Freezing one spin at a time: a lower bound for a C₁₁H₁₁ anion with one square in the Hubbard model

The neutral parent is C₁₁H₁₁, with the SMILES [CH2]C=C(C=C)C(=C)C1=CC=C1. Its 11 carbons, numbered in that order, have one π orbital each, and the 11 bonds are 1–2–3–4–5, 6–7, 8–9–10–11, 3–6, 6–8 and 8–11. The Hamiltonian is H = −t Σ hᵢⱼ + U Σ nᵢ↑nᵢ↓, where hᵢⱼ = Σσ (c†ᵢσ cⱼσ + h.c.) hops along a bond. Here t = 1 and U = 6, so energies are in units of t.

We bound E₀, the lowest energy of this finite lattice model with 12 π electrons, from below using only 11×11 matrices.

Bounds are rounded outwards (lower ones down, upper ones up), unless marked “about”. Gaps and percentages come from the printed numbers.

The Hückel levels are ±2.311, ±1.863, ±1.089, ±1 and 0 (three times), so 12 free electrons leave an open shell, with four in the three orbitals at 0. Minimizing the one-body part and the interaction separately gives about −6.53. From above, the best determinant found, which breaks spin symmetry with |n↑ − n↓| up to 0.94, gives 1.530 and a Lanczos vector of spin 0 over 213,444 determinants gives E₀ ≤ 0.059, a correlation energy of 1.471.

Every multiplet has a state with six electrons of each spin. Write H = H↑ + H↓, where H↑ has the up spins' one-body terms and half of the interaction. The down electrons don't move in H↑ (a Falicov–Kimball model), so its minimum is found by freezing them on six atoms, raising those by 3, and filling the lowest six levels. H↓ has the same minimum. There are 462 patterns, in 204 symmetry classes, and all were bounded in interval arithmetic in 0.02 s. These are the lowest eight and the highest two. A bond is cut if just one of its ends holds a frozen electron.

frozen on | equivalent patterns | bonds cut | moving electrons there | energy ≥
{2, 3, 4, 6, 9, 11} | 1 | 8 | 1.42 | −0.6249
{2, 4, 6, 8, 9, 11} | 1 | 8 | 1.42 | −0.5690
{2, 3, 4, 6, 8, 10} | 1 | 7 | 1.40 | −0.5539
{2, 4, 6, 7, 8, 10} | 1 | 9 | 1.47 | −0.5348
{2, 4, 6, 9, 10, 11} | 1 | 9 | 1.46 | −0.4905
{2, 3, 4, 7, 8, 10} | 1 | 9 | 1.45 | −0.4663
{1, 3, 4, 6, 8, 10} | 2 | 8 | 1.42 | −0.4418
{1, 2, 4, 6, 9, 11} | 2 | 10 | 1.50 | −0.4204
{1, 2, 3, 4, 5, 7} | 1 | 2 | 2.10 | 0.6722
{1, 2, 4, 5, 6, 7} | 1 | 4 | 1.59 | 0.6994

With {2, 3, 4, 6, 9, 11} frozen, the filled levels are −1.156, −0.430, −0.338, −0.303, 0 and 1.602, and the next is 3.000. Before rounding, the filled levels add up to the table's first energy, so E₀ ≥ 2×(−0.6249) = −1.2498. That closes 80% of the distance from −6.53 to the upper bound and leaves 89% of the correlation energy.

Nothing yet makes the frozen and the moving electrons share one density, as the two spins do at Sᶻ = 0 in any multiplet. Adding Σ wᵢ(nᵢ↑ − nᵢ↓) to H↑ and subtracting it from H↓ leaves H unchanged, and keeps the halves mirror images. A moving electron now pays wᵢ and a frozen one −wᵢ. The table gives mean densities per spin and atom for the pattern above, each rounded on its own, and tuned values of w, with w₁ = 0.

equivalent atoms | frozen | moving | trial state | w
1, 5 | 0 | 0.94 | 0.54 | 0
2, 4 | 1 | 0.22 | 0.56 | −0.1
3 | 1 | 0.55 | 0.64 | −0.15
6 | 1 | 0.23 | 0.58 | −0.15
7 | 0 | 0.94 | 0.54 | 0.02
8 | 0 | 0.87 | 0.53 | −0.11
9, 11 | 1 | 0.10 | 0.51 | −0.03
10 | 0 | 0.90 | 0.50 | −0.05

lowest patterns now | bonds cut | filled levels' sum ≥ | Σw over the pattern | energy ≥
{2, 4, 6, 7, 8, 10} | 9 | −0.8509 | −0.49 | −0.3609
{1, 4, 6, 7, 8, 10} | 8 | −0.7492 | −0.39 | −0.3592
{1, 2, 3, 7, 9, 11} | 7 | −0.6477 | −0.29 | −0.3577
{1, 2, 4, 6, 9, 11} | 10 | −0.7653 | −0.41 | −0.3553
{1, 4, 6, 8, 9, 11} | 7 | −0.7753 | −0.42 | −0.3553
{2, 3, 4, 6, 9, 11} | 8 | −0.9140 | −0.56 | −0.3540

So E₀ ≥ 2×(−0.3609) = −0.7218, and the gap shrinks by 40%, to 53% of the correlation energy. For other U and electron numbers N the same steps give:

U | N | a lowest pattern at w = 0 | bonds cut | E₀ ≥ | with tuned w | E₀ ≤ (determinant)
−4 | 12 | {1, 3, 5, 7, 8, 10} | 11 | −31.052 | −30.770 | −28.979
0.5 | 12 | {2, 4, 6, 7, 8, 10} | 9 | −11.271 | −11.170 | −10.987
2 | 12 | {2, 4, 6, 7, 8, 10} | 9 | −7.921 | −7.607 | −6.539
4 | 12 | {2, 3, 4, 6, 9, 11} | 8 | −4.283 | −3.821 | −1.822
8 | 12 | {2, 3, 4, 6, 9, 11} | 8 | 1.447 | 1.995 | 4.264
16 | 12 | {2, 6, 8, 9, 10, 11} | 4 | 10.789 | 11.188 | 13.124
6 | 10 | {1, 5, 7, 8, 10} | 8 | −7.250 | −6.722 | −4.470
6 | 14 | {1, 2, 3, 4, 6, 8, 9} | 4 | 8.717 | 9.444 | 12.016